Pairing of 37 active spin-½ atoms in shells of a 2:1 oblate trap: quasi-spin bounds

Above one frozen level, the model keeps five levels at ε = 0, 1, 2, 3, 4 (in model units), with room for 2, 4, 6, 9, 12 time-reversed pairs. Of the 37 spin-½ atoms, one in level 3 stays unpaired (seniority 1), and its fixed energy 2 is left out. With p_j pairs in level j, and S₊ = Σ S_j₊ creating a pair in any state,
H = 2 p₂ + 4 p₃ + 6 p₄ + 8 p₅ − G S₊S₋, G = 0.06.
Bound the lowest energy E in this sector.

Bounds are rounded outwards (lower ones down, upper ones up), and the terms that go into them to the safe side. Gaps come from the printed numbers, unless stated otherwise.

Blocking leaves Ω = 2, 4, 5, 9, 12 places for 18 pairs. The levels are quasi-spins 1, 2, 5/2, 9/2, 6, with S_j₊S_j₋ = p_j(Ω_j − p_j + 1). The Fermi sea p = (2, 4, 5, 7, 0) gives E ≤ 70 − 0.06·(2·1 + 4·1 + 5·1 + 7·3) = 68.08. The total quasi-spin is ≤ 16, so its Casimir gives S₊S₋ ≤ 18·15 = 270 and E ≥ 70 − 0.06·270 = 53.8. The state φ that attains 270 fills each level to 9/16, and has energy (9/16)·178 − 16.2 ≤ 83.925.

Schur complement. The state φ draws 18 of 32 places without replacement, so its energy variance is (18·14/31)·[1188/32 − (178/32)²] ≤ 50.2667. Orthogonal to φ the quasi-spin is ≤ 15, so S₊S₋ ≤ 17·14 and H ≥ 70 − 0.06·238 = 55.72. The lower root of (83.925 − E)(55.72 − E) = 50.2667 gives E ≥ 54.038.

Two-level pieces. Write H as a sum of four pieces, each with one step of the spectrum and a share of G, so that E is at least the sum of their minima. With q pairs above level k, a piece is tridiagonal in q, for two quasi-spins that Perron–Frobenius makes maximal.
k | piece | quasi-spins | q | lowest ≥
1 | 2 q − 0.0006 S₊S₋ | 1, 15 | 16 to 18 | 31.8547
2 | 2 q − 0.0006 S₊S₋ | 3, 13 | 12 to 18 | 23.8882
3 | 2 q − 0.018 S₊S₋ | 11/2, 21/2 | 7 to 18 | 11.6810
4 | 2 q − 0.0408 S₊S₋ | 10, 6 | 0 to 12 | −3.3882
Piece 1 has diagonal (31.8548, 33.856, 35.8596) and off-diagonal −0.0006·(√476, √468). Shifted by −31.8547, its pivots are 0.000100, 0.288, 4.0 > 0.
Piece 2 has diagonal (23.8884, 25.8848, 27.8836, 29.8848, 31.8884, 33.8944, 35.9028) and off-diagonal −0.0006·(√1092, √1820, √2160, √2112, √1700, √972). Shifted by −23.8882, its pivots are 0.000200, 0.0310, 3.97, 6.00, 8.00, 10.0, 12 > 0.
Summing all four, E ≥ 64.035.

Barta. No off-diagonal element of H is positive, so E is at least the least local energy Hψ/ψ of any ψ > 0. With the amplitude Π x_j^p_j on each placement of the 18 pairs, Hψ/ψ = Σ 2ε_j p_j − G[18 + (Σ p_j/x_j)(Σ (Ω_j − p_j) x_j)]. For x = 1, 0.77, 0.52, 0.32, 0.11, the five lowest of the 785 fillings p and the highest are
(2, 4, 5, 7, 0): 70 − 0.06·(18 + 38.6852·1.96) ≥ 64.370
(0, 0, 0, 6, 12): 132 − 0.06·(18 + 127.841·8.64) ≥ 64.647
(2, 4, 0, 0, 12): 104 − 0.06·(18 + 116.2858·5.48) ≥ 64.685
(2, 3, 1, 0, 12): 106 − 0.06·(18 + 116.9101·5.73) ≥ 64.726
(2, 0, 4, 0, 12): 112 − 0.06·(18 + 118.7833·6.48) ≥ 64.737
(0, 0, 5, 9, 4): 106 − 0.06·(18 + 74.1041·5.96) ≥ 78.420
So E ≥ 64.370.

Cauchy–Schwarz. Here the hole ordering S₊S₋ = S₋S₊ + 4 does better. With weights w = 0.018, 0.05, 0.109, 0.397, 0.426 of sum 1, S₋S₊ ≤ Σ S_j₋S_j₊/w_j, so H ≥ Σ f_j(p_j) − 0.24 with convex f_j:
f₁ = −(0.06/0.018)(p + 1)(2 − p), increments 0, 6.667
f₂ = 2 p − (0.06/0.05)(p + 1)(4 − p), increments −0.400, 2.000, 4.400, 6.800
f₃ = 4 p − (0.06/0.109)(p + 1)(5 − p), increments 2.349, 3.450, 4.550, 5.651, 6.752
f₄ = 6 p − (0.06/0.397)(p + 1)(9 − p), increments 4.942, 5.244, 5.547, 5.849, …, 7.360
f₅ = 8 p − (0.06/0.426)(p + 1)(12 − p), increments 6.592, 6.873, 7.155, 7.437, …, 9.690
The 18 smallest increments end at 6.756 (next: 6.800) and give p = (2, 3, 5, 7, 1), so E ≥ 0 + 1.2 + 20 + 39.5818 + 4.9014 − 0.24 ≥ 65.443.

The projected BCS state (S₁₊ + 0.7 S₂₊ + 0.41 S₃₊ + 0.14 S₄₊ + 0.033 S₅₊)¹⁸|blocked⟩/18! has a squared norm of about 1.47×10⁻¹⁵, the t¹⁸ coefficient of (1 + t)² (1 + 0.49 t)⁴ (1 + 0.1681 t)⁵ (1 + 0.0196 t)⁹ (1 + 0.001089 t)¹². It has ⟨p⟩ ≈ 1.98, 3.93, 4.77, 6.20, 1.12 and, from unrounded values, Σ 2ε_j⟨p_j⟩ ≤ 73.05726 and ⟨S₊S₋⟩ ≥ 109.81103, so E ≤ 73.05726 − 0.06·109.81103 ≤ 66.4686. Barta's least and greatest local energies Hψ/ψ for a converged ψ > 0 (785 components, 30 ms) give 66.4353 ≤ E ≤ 66.4354, with ⟨p⟩ ≈ 1.98, 3.93, 4.77, 6.24, 1.07. That upper bound is a gain of 1.6446 on the sea, of which this projected state misses 2.0%.

The column G = 0.06 gives the gap from each lower bound above to 66.4354, as a share of that gain. The other two use their own gains, and retuned, unrounded bounds.
method | G = 0.015 | G = 0.06 | G = 0.24 | time
Casimir | 6292% | 768% | 72% | <1 ms
Schur | 8312% | 754% | 55% | <1 ms
two-level pieces | 655% | 146% | 8.7% | 0.1 s
Barta | 489% | 126% | 6.5% | 0.1 s
Cauchy–Schwarz | 728% | 60% | 28% | 0.1 s